Temple and Schur bounds for Cu₄Ni as an edge-capped square

Sites 1, 2, 3, 4 are Cu²⁺ (s = 1/2); site 5 is Ni²⁺ (s = 1). H = Σ J Sᵢ·Sⱼ over 6 bonds (model values, cm⁻¹):
J = 40 on 1–5, 2–5
J = 11 on 3–4
J = 10 on 1–2, 1–4, 2–3
Bound E(S), the lowest energy of total spin S, and find the ground state's spin.

Bounds are rounded outwards (lower ones down, upper ones up), and the squared elements w and the terms of Schur's sum are rounded up. Errors and differences come from the printed numbers.

With S(…) summing spins, H is H₀ = 10 S₁·S₂ + 40 S(1,2)·S₅ + 11 S₃·S₄ plus V = 10 S₁·S₄ + 10 S₂·S₃. If S(1,2), S(1,2,5) and S(3,4) have spins a, b and c, H₀ has Kambe's levels ε = −15 a(a+1) + 20 b(b+1) + 5.5 c(c+1) − 55.75. Piece by piece,
  10 S₁·S₄ ≥ −10×(1/2)×(1/2 + 1) = −7.5
  10 S₂·S₃ ≥ −10×(1/2)×(1/2 + 1) = −7.5
So V ≥ −7.5 − 7.5 = −15.

By Weyl, a sector's nth level is at least its nth ε − 15; ρ is this bound for n = 2. Its first Kambe state has ⟨H⟩ = η ≥ E, where each bond of V adds J × projection factors × the dot product of the groups it joins. V's squared elements w to other states follow from 6j symbols, and only nonzero ones are listed. Temple gives E ≥ η − Σw/(ρ − η) if η < ρ. The Schur complement gives E ≥ L if L < ρ and Σ w/(ε − 15 − L) ≤ η − L.

S = 0, 3 multiplets: (a, b, c) = (1, 0, 0) at ε = −85.75, (1, 1, 1) at −34.75, (0, 1, 1) at −4.75.
  η = −85.75 + 0 + 0 = −85.75, and ρ = −49.75.
  To (0, 1, 1) at −4.75: w = (10 + 10)²×1/16 = 25
  Temple: E ≥ −85.75 − 25/36 ≥ −86.445.
  Schur: L = −86.127 works, as 25/66.377 ≤ 0.37664 ≤ 0.377.

S = 1, 6 multiplets: (a, b, c) = (1, 0, 1) at ε = −74.75, (1, 1, 0) at −45.75, (1, 1, 1) at −34.75, (0, 1, 0) at −15.75, …
  η = −74.75 + 0 + 0 = −74.75, and ρ = −60.75.
  To (1, 1, 1) at −34.75: w = (10 + 10)²×1/12 < 33.334
  To (0, 1, 0) at −15.75: w = (10 + 10)²×1/48 < 8.3334
  Temple: E ≥ −74.75 − 41.6674/14 ≥ −77.727.
  Schur: L = −76.194 works, as 33.334/26.444 + 8.3334/45.444 ≤ 1.26056 + 0.18338 = 1.44394 ≤ 1.444.

Diagonalization certifies −86.0575 ≤ E(0) ≤ −86.0574. Errors from that upper end, relative to η − E ≈ −85.75 + 86.0574 = 0.3074, with Schur and Ritz keeping the lowest Kambe states exactly:
  Weyl: ≥ −100.75 (4780%)
  Temple: ≥ −86.445 (126%)
  1 to 2 states: ≥ −86.127 (23%), ≤ −85.75 (100%)
Second-order perturbation theory, −85.75 − 25/81 ≈ −86.0586, is too low by 0.39% of η − E.

For other spins Weyl gives E(2) ≥ −49.75 from (1, 1, 1), E(3) ≥ 30.25 from (1, 2, 1). So S = 0 is lowest, by between −76.194 + 86.0574 = 9.8634 and −74.75 + 86.0575 = 11.3075 cm⁻¹.